Gap of a frustration-free condensate with 3 modes

N bosons with annihilators a, b, c have the Hamiltonian H/N, where H = 2B₁†B₁ + 2B₂†B₂ + B₃†B₃ + 2B₄†B₄ + B₅†B₅ + B₆†B₆ and
B₁ = a² − ab
B₂ = a² − bc
B₃ = ab − bc
B₄ = ac − bc
B₅ = ac − c²
B₆ = b² − bc
Bound the least nonzero level Δ as N → ∞.

All bounds are rounded outwards (lower ones down, upper ones up). The percentage width comes from the printed bounds.

H is a sum of positive terms hᵢⱼ, one for each pair of particles. On monomials in the creation operators it acts by differentiation, and is an integer matrix. Two particles: H = [[8,−2,0,0,−2,0], [−4,3,0,0,−1,0], [0,0,3,0,−2,−2], [0,0,0,2,−1,0], [−4,−1,−2,−2,6,0], [0,0,−1,0,0,2]] on a²,ab,ac,b²,bc,c². So a pair term has norm at most 10.656.

Upper bounds. A condensate φ on which every B vanishes has zero energy. Move one boson to an eigenvector of the weighted sum of ∇B∇Bᵀ/|φ|². That state is an eigenstate of H/N up to an error of order 1/√N, so each nonzero eigenvalue x is at least Δ. For example, by amplitudes a:b:c,
1:1:1 has [[14,−8,−6], [−8,7,1], [−6,1,5]]/3, x(3x² − 26x + 34) = 0, so Δ ≤ (13 − √67)/3 ≤ 1.60489.

Lower bounds. H² sums products of pair terms that coincide (≥ 0), share one particle (T) or are disjoint (R ≥ 0). If T + tR ≥ κH for n particles and some fixed t, averaging over the n-subsets of N particles gives T + tR(n − 3)/(N − 3) ≥ κH(N − 2)/(n − 2). For large N the left side is at most H², so Δ ≥ κ/(n − 2). For n = 3, κ is the least generalized eigenvalue away from the zero mode. On the class of connected states on which H acts:
a³,a²b,a²c,ab²,abc,ac²,b³,b²c,bc²,c³: H = [[24,−4,0,0,−2,0,0,0,0,0], [−12,14,0,−4,−1,0,0,−4,0,0], [0,0,14,0,−4,−2,0,0,−4,0], [0,−4,0,8,−1,0,0,−2,0,0], [−12,−2,−8,−2,12,0,0,−4,−4,0], [0,0,−2,0,0,8,0,0,−4,−6], [0,0,0,0,0,0,6,−2,0,0], [0,−4,0,−2,−2,0,−6,14,−2,0], [0,0,−4,0,−2,−4,0,−2,14,0], [0,0,0,0,0,−2,0,0,0,6]], T = [[408,−108,8,16,−42,0,0,24,8,0], [−324,162,4,−40,7,0,12,−48,12,0], [24,4,138,4,−58,−26,0,20,−36,12], [48,−40,4,44,−6,0,6,−22,8,0], [−252,14,−116,−12,136,24,12,−50,−52,0], [0,0,−26,0,12,60,0,4,−44,−54], [0,4,0,2,2,0,30,−24,4,0], [72,−48,20,−22,−25,4,−72,132,−36,0], [24,12,−36,8,−26,−44,12,−36,132,12], [0,0,4,0,0,−18,0,0,4,30]], κ = 0.8876
So Δ ≥ 0.887.

Lower bounds on Δ as n grows. Knabe's version uses only the n-particle gap ε and the pair term's norm, and the other columns are κ/(n − 2):
n | largest matrix | gap ε of H ≥ | Knabe (ε − 10.656)/(n − 2) | t = 0 | t = 1 | t = 100 | seconds
3 | 10 | 2.727 | none | 0.887 | 0.887 | 0.887 | 0.02
4 | 15 | 4.297 | none | 1.02 | 1.13 | 1.579 | 0.02
5 | 21 | 5.886 | none | 1.09 | 1.24 | 1.593 | 0.03
7 | 36 | 9.082 | none | 1.17 | 1.35 | 1.5993 | 0.04
10 | 66 | 13.89 | 0.404 | 1.23 | 1.43 | 1.6017 | 0.05
15 | 136 | 21.91 | 0.865 | 1.27 | 1.49 | 1.6030 | 0.1
25 | 351 | 37.96 | 1.18 | 1.31 | 1.539 | 1.60389 | 0.7

So 1.60389 ≤ Δ ≤ 1.60489, a width of 0.062% of the upper bound. A worst state (uncertified) at n = 25, t = 100 has mean composition 32:34:34%, against 33:33:33% (100% in all before rounding) for the best condensate above.